Seven quantum particles joined as a network of 9 bonds: bounds from springs

Seven distinguishable particles of mass 1 move in the two-dimensional continuum at zero total momentum. They are bonded along 12, 13, 23, 24, 25, 34, 35, 36, 67, and H = Σpᵢ²/2mᵢ + Σ_bonds v(r), with ħ = 1. Bound the ground-state energy E for v = −1/r and v = r⁴.

Bounds are rounded outwards (lower ones down, upper ones up), and the constants in their formulas in the safe direction. Percentages come from the printed numbers.

If the kinetic energy is at least Σap², with each p conjugate to its bond, then E is at least the sum of the lowest levels e(a) of ap² + v. The naive split divides each particle's 1/2m equally among its bonds. Any springs kr²/2 on the bonds give a split that wastes nothing: if their ground state has ⟨r²⟩ = D on a bond, then a = kD²/2 and p = Σₗ⟨rₗ·r⟩pₗ/⟨r²⟩ (optimized Hall–Post). In the tables D, a and e are rounded down in turn, and sums count each bond of a row. For k = 1 the normal modes' z = ω² solve (z − 2)²(z − 5)(z³ − 9z² + 19z − 7) = 0, and are 0.466, 2, 2, 2.48, 5, 6.05, so Σω = ΣD ≈ 9.78.
bonds | naive a | D | a
12, 24, 25 | 1/4 + 1/8 = 3/8 | 1.06768 | 0.56997
13, 34, 35 | 1/4 + 1/10 = 7/20 | 1.04671 | 0.54780
23 | 1/8 + 1/10 = 9/40 | 0.87345 | 0.38145
36 | 1/10 + 1/4 = 7/20 | 1.21317 | 0.73589
67 | 1/4 + 1/2 = 3/4 | 1.35284 | 0.91508

For v = −1/r, scaling gives e(a) = −1/a. The best springs obey k ∝ 1/D^(3/2), solved by iteration (0.06 s) and rounded.
bond | naive e | e at k = 1 | tuned k | D | a | e
12 (×3) | −2.667 | −1.755 | 0.68 | 1.2698 | 0.5482 | −1.825
13 (×3) | −2.858 | −1.826 | 0.69 | 1.2534 | 0.5419 | −1.846
23 | −4.445 | −2.622 | 1 | 0.9816 | 0.4817 | −2.076
36 | −2.858 | −1.359 | 0.32 | 2.0998 | 0.7054 | −1.418
67 | −1.334 | −1.093 | 0.17 | 3.2136 | 0.8778 | −1.140
Summing over bonds gives E ≥ −25.212 (naive), −15.817 (k = 1) and −15.647 (tuned k). Parabolas α + 1.12 kr²/2 that touch v lie above it, so envelope theory gives Σα + Σω ≤ −11.725 + 7.386 × √1.12, and E ≤ −3.908. A Gaussian with variances sD has ⟨H⟩ ≤ 1.8463/s − 9.5239/√s, so E ≤ −12.281 at s = 0.15. Write it as exp(−ρ²/4s). Any function of this hyperradius ρ sees at most −0.61544∇² − 30.878/ρ in 12 dimensions, the operator that reproduces those terms, so E ≤ −12.803.
Thus −15.647 ≤ E ≤ −12.803. Relative to the best upper bound, the three splits fall short by 97%, 24% and 22%, and the envelope misses by 69%. Tuning the springs closes 6% of the gap left at k = 1.

For v = r⁴, scaling gives e(a) ≥ 2.34482 a^(2/3). The best springs obey k ∝ D, solved by iteration (0.05 s) and rounded.
bond | naive e | e at k = 1 | tuned k | D | a | e
12 (×3) | 1.219 | 1.61192 | 0.86 | 1.16287 | 0.58147 | 1.63353
13 (×3) | 1.164 | 1.56984 | 0.84 | 1.14344 | 0.54913 | 1.57238
23 | 0.867 | 1.23329 | 0.72 | 0.97497 | 0.34220 | 1.14717
36 | 1.164 | 1.91125 | 0.93 | 1.26330 | 0.74210 | 1.92199
67 | 1.935 | 2.21011 | 1 | 1.35577 | 0.91905 | 2.21650
Summing over bonds gives E ≥ 11.115 (naive), 14.89993 (k = 1) and 14.90339 (tuned k). Parabolas α + 3.09 kr²/2 that touch v lie below it, so envelope theory gives Σα + Σω ≥ −4.010 + 9.114 × √3.09, and E ≥ 12.010. A Gaussian with variances sD has ⟨H⟩ ≤ 2.2786/s + 98.911 s², so E ≤ 15.135 at s = 0.226. Functions of its hyperradius see at most −0.75954∇² + 0.58876 ρ⁴ in 12 dimensions, so E ≤ 15.064.
Thus 14.90339 ≤ E ≤ 15.064. Relative to the best upper bound, the three splits fall short by 26%, 1.1% and 1.1%, and the envelope misses by 20%. Tuning the springs closes 2% of the gap left at k = 1.